Casimir inequalities for a spin-½ Heisenberg strip with four sites and two triangles per cell

Each cell n ∈ ℤ has spins aₙ, bₙ, cₙ and dₙ of length ½ (ħ = 1), and

H = Σₙ [aₙ·bₙ + aₙ·dₙ + bₙ·cₙ + cₙ·dₙ + aₙ·cₙ + cₙ·aₙ₊₁].

Bound the ground-state energy per cell, e, in exact rationals by adding angular momenta.

Bounds and percentage ranges are rounded outwards (lower ends down, upper ends up). The gap and percentages come from the printed bounds.

Averaged over n, let x = ⟨aₙ·bₙ + aₙ·dₙ + bₙ·cₙ + cₙ·dₙ⟩/4, y = ⟨aₙ·cₙ⟩ and z = ⟨cₙ·aₙ₊₁⟩, so that e = 4x + y + z. A block here is two groups of spins, with one coupling inside each and one between them. The pairs in a group of total length A add up to [A(A + 1) − Σs(s + 1)]/2, and groups of lengths A ≥ B have a scalar product in [−B(A + 1), AB]. A block's lowest level, averaged over its images under the lattice's symmetries, is a linear inequality on the means, and a linear program combines these.

Single bonds give x ≥ −3/4, y ≥ −3/4 and z ≥ −3/4, so e ≥ −3 − 3/4 − 3/4 = −9/2 = −4.5.

Blocks of three spins:
- b₁·(a₁ + c₁) ≥ −½×(1 + 1), so x ≥ −1/2 (the last optimum had −3/4).
- (a₁ + b₁ + c₁)² ≥ 3/4 (spin ½ or more) puts its three pairs' sum at or above (3/4 − 3×3/4)/2, so 2x + y ≥ −3/4 (was −9/4).
- c₁·(d₁ + a₂) ≥ −½×(1 + 1), so x + z ≥ −1 (was −3/2).
Then e = x + (2x + y) + (x + z) ≥ −1/2 − 3/4 − 1 = −9/4 = −2.25. An optimal point is x = −1/2, y = 1/4, z = −1/2.

Blocks of four spins:
- c₁·(b₁ + d₁ + a₂) ≥ −½×(3/2 + 1), so 2x + z ≥ −5/4 (was −3/2).
Then e = (2x + y) + (2x + z) ≥ −3/4 − 5/4 = −2. An optimal point is x = −1/4, y = −1/4, z = −3/4. Such blocks of five or six gain nothing in x, y and z alone.

All two-group blocks of up to six among seven consecutive spins (ordered a₁, b₁, c₁, d₁, a₂, …), with 13 unknowns, stay at −2.

From above, take products of blocks in which two groups at full length are coupled to their least total spin. The projection theorem gives the moments, and a bond between blocks has their product. Periods of 1 and 2 cells were searched.
- Single spins, repeated every two cells: point a₁, c₁, b₂, d₂ up and b₁, d₁, a₂, c₂ down. Then x = −1/4, y = 1/4 and z = −1/4, so e ≤ −1.
- Pairs, repeated every cell: couple a₁ with b₁ to a singlet, so that ⟨a₁·b₁⟩ = −3/4; likewise c₁ with d₁. Then x = (−2×3/4 + 2×0)/4 = −3/8, y = 0 and z = 0, so e ≤ −3/2 = −1.5.
- Up to five spins, repeated every cell: couple a₁ + c₁ (spin 1) with b₁ + d₁ (spin 1) to a singlet, so that, for example, ⟨a₁·b₁⟩ = −1/2. Then x = −1/2, y = 1/4 and z = 0, so e ≤ −7/4 = −1.75.

Numerically, locally translation-invariant density matrices on 11 spins certify e ≥ −1.8665 (1 s for the best cluster tried), and a matrix-product state of bond dimension 32 certifies e ≤ −1.8654 (0.6 s). The gap between the rational bounds −2 and −7/4 is 0.250, about 13% of |e| ≈ 1.8654. By the numerical bounds, the rational lower bound's own error is 53 to 54% of that gap.

The matrix-product state has x = −0.4566, y = 0.2081 and z = −0.2473 (uncertified). Its excess over −2 is the sum of each inequality's slack times its multiplier:

inequality | slack | multiplier | product
2x + y ≥ −3/4 | 0.0449 | 1 | 0.0449
2x + z ≥ −5/4 | 0.0895 | 1 | 0.0895

These products, from the rounded means, add up to 0.1344.

With coupling J on the z bonds, e = 4x + y + Jz. The inequalities above give:

J | optimal x, y, z | e ≥
0 to 1 | −1/2, 1/4, −1/4 | −7/4 − (1/4)J
1 to 4 | −1/4, −1/4, −3/4 | −5/4 − (3/4)J